Delsarte–Yudin and Cohn–Woo three-point bounds for 30 particles on the sphere S³ with the Riesz repulsion 1/r⁶

N = 30 classical particles lie on the unit sphere in ℝ⁴, and r is the chord between two. The energy E sums 1/r⁶ over all 435 pairs, and E₀ is its minimum.

Bounds are rounded outwards (lower ones down, upper ones up). The percentages that pairs and triples leave or close come from the printed bounds, and shares of the slack are rounded so that they add up.

With t = x·y = 1 − r²/2, a pair has f(t) = 1/(2 − 2t)³. The zonal polynomials of S³ are P₁ = t, P₂ = (4t² − 1)/3, P₃ = 2t³ − t, P₄ = (16t⁴ − 12t² + 1)/5, P₅ = (16t⁵ − 16t³ + 3t)/3, P₆ = (64t⁶ − 80t⁴ + 24t² − 1)/7, … By the addition theorem, each structure factor S_k = 1 + (1/15) Σ_pairs P_k(t) is a sum of squares. For h = Σ c_k P_k,
E = 450 c₀ − 15 h(1) + Σ_pairs (f − h) + 15 Σ_(k≥1) c_k S_k,
so E₀ ≥ 450 c₀ − 15 h(1) if h ≤ f and c₁, c₂, … ≥ 0.

Where should h touch f? The uniform moments are ⟨t^j⟩ = 0, 1/4, 0, 1/8, 0, 5/64, … If S₁ to S_m vanished, a particle's 29 partners would have Σ t^j = 30⟨t^j⟩ − 1 = −1, 13/2, −1, 11/4, −1, 43/32, … up to j = m. Rule m, the Gauss or Radau quadrature for these sums, puts w partners at each root t of a polynomial. As f's derivatives are nonnegative, its Hermite interpolant there is an h ≤ f. Each has c_k ≥ 0, and proves E₀ ≥ 15 Σ w f. The last column is the rule's own 1 + Σ w P_(m+1)(t), which no real configuration can make negative. All entries are calculated from the unrounded t and w.
m | polynomial | t (w) | f(t) | lower bound | S_(m+1)
1 | 29t + 1 | −1/29 (29) | 0.1129 | 49 | −8.6
2 | (t + 1)(56t − 11) | −1 (5.6), 0.196 (23.4) | 0.01563, 0.2409 | 85 | −8.8
3 | 50t² + 6t − 11 | −0.533 (13.72), 0.413 (15.28) | 0.03471, 0.6176 | 148.7 | −3.8
4 | (t + 1)(66t² − 10t − 11) | −1 (1.85), −0.339 (15.04), 0.491 (12.12) | 0.01563, 0.05201, 0.9478 | 184.4 | −3.0
5 | 16t³ + 6t² − 6t − 1 | −0.760 (5.71), −0.153 (13.3), 0.538 (9.99) | 0.02292, 0.08159, 1.267 | 208.1 | 0
The rule for m = 6 is the same. Rule 5 has S₇ = 4.7, S₈ = 1.9, S₉ = −1.6, S₁₀ = 0.86, S₁₁ = 0.99. Imposing S_k ≥ 0 up to k = 20 gives 211.19.

For an explicit h of degree 5, round the nodes to −0.75, −0.75, −0.15, −0.15, 0.55, 0.55 (doubled where h is tangent). Calculated unrounded and shown to 4 decimals, f's divided differences are
order 0: 0.0233, 0.0233, 0.0822, 0.0822, 1.3717, 1.3717
order 1: 0.04, 0.0981, 0.2144, 1.8422, 9.1449
order 2: 0.0969, 0.1938, 2.3254, 10.4325
order 3: 0.1616, 1.6397, 11.5815
order 4: 1.137, 7.6475
order 5: 5.0081
h = 0.0233 + 0.04(t + 0.75) + 0.0969(t + 0.75)² + 0.1616(t + 0.75)²(t + 0.15) + 1.137(t + 0.75)²(t + 0.15)² + 5.0081(t + 0.75)²(t + 0.15)²(t − 0.55)
= 0.101 + 0.0484t − 0.2964t² + 2.4336t³ + 7.3971t⁴ + 5.0081t⁵
= 0.9515 + 2.8302 P₁ + 3.9386 P₂ + 3.7208 P₃ + 2.3116 P₄ + 0.939 P₅.
Here f − h = (t + 0.75)²(t + 0.15)²(t − 0.55)² f⁽⁶⁾(ξ)/720 ≥ 0, h(1) = 14.6917 and E₀ ≥ 207.

Could real particles follow rule 5? Call its shells A, B, C. The polynomials ℓ_a = Σ ℓ_ak P_k that are 1 on shell a and 0 on the others are 0.2128 − 0.4885 P₁ + 0.9513 P₂, 0.3789 − 0.5295 P₁ − 1.7876 P₂, 0.4083 + 1.0181 P₁ + 0.8363 P₂. Sums of their products would be uniform averages, so a pair in shell c, at t, would carry 30 Σ ℓ_ak ℓ_bk P_k(t)/n_k − ℓ_a(1)δ_bc − ℓ_b(1)δ_ac triangles with the other sides a and b, where n_k = 1, 4, 9 counts harmonics. The table uses the unrounded t and ℓ, and takes each triangle on one of its sides.
ab on c | Gram determinant | count
AA on A | −1.612 | −0.035
AB on A | −0.356 | 0.404
AC on A | 0.177 | 4.339
BB on A | 0.34 | 7.364
BC on A | 0.234 | 5.536
CC on A | −0.597 | 0.112
BB on B | 0.923 | 4.642
BC on B | 0.689 | 4.502
CC on B | 0.309 | 3.109
CC on C | 0.443 | 4.781
The count is negative for AA on A. The count is positive, although a negative determinant forbids the triangle, for AB on A and CC on A.

For three distinct particles x, y, z let u = x·y, v = x·z, p = y·z − uv and q = (1 − u²)(1 − v²). The zonal polynomials of the azimuths about x become Q₀ = 1, Q₁ = p, Q₂ = (3p² − q)/2, Q₃ = (5p³ − 3pq)/2, Q₄ = (35p⁴ − 30p²q + 3q²)/8, Q₅ = (63p⁵ − 70p³q + 15pq²)/8, … Averaged over triples, M_k[i, j] = 28⟨u^i v^j Q_k⟩ + ⟨u^(i+j) (1 − u²)^k⟩ is positive semidefinite, by the same addition theorem, and the Gram determinant requires q ≥ p². A semidefinite program adds this up to total degree D, and interval arithmetic verifies its bound.
D | moments | nearest shells t (w) with w > 0.06, uncertified | lower bound | seconds
10 | 66 | −0.79 (4.5), −0.4 (4.2), −0.32 (0.8), −0.07 (9.9), 0.55 (9.6) | no gain | 0.8
12 | 101 | …, −0.46 (2), −0.32 (3.8), −0.06 (9.1), 0.54 (7.4), 0.56 (2.1) | 211.60 | 0.9
14 | 146 | …, −0.28 (6.7), −0.06 (5.5), 0.1 (1.8), 0.54 (7.5), 0.57 (1.9) | 212.90 | 3.4
16 | 203 | …, −0.15 (7.7), 0.06 (3.1), 0.26 (0.5), 0.55 (8.6), 0.59 (0.5) | 213.91 | 7.9

The best of 1000 numerical descents has, numerically, 13 kinds of site, with t from −0.947 to 0.618. Its verified energy gives 213.91 ≤ E₀ ≤ 220.82. Pairs alone leave 4.4% of the upper bound. Triples close 0% of that at D = 10, 4.3% at D = 12, 17.8% at D = 14 and 28.2% at D = 16, leaving 3.1%.

At D = 14 the gain over pairs (uncertified) falls to 6% without M₁, 38% without M₂, 30% without M₃, 86% without M₄ and 41% without M₅. It stays above 95% without any one of q ≥ p² and M₀. These tests don't cover the other constraints. At D = 16, S₁ to S₉ are 0, 0.00023, 0.00016, 0.0084, 0.00057, 0.61, 3.6, 1.4, 0.22 in the relaxed optimum (where 0 means under 10⁻⁴) and 0.00012, 0.0031, 0.0057, 0.011, 0.057, 0.81, 3.3, 1.3, 0.28 in the trial. On the trial, the certificate's slack comes from penalized triangles (41%), M₄ (13%), M₅ (13%), M₂ (10%), M₃ (9%), M₁ (6%) and smaller terms (8%). No pair's slack can exceed the gap, so interval bounds on it show that a ground state has every r ≥ 0.56.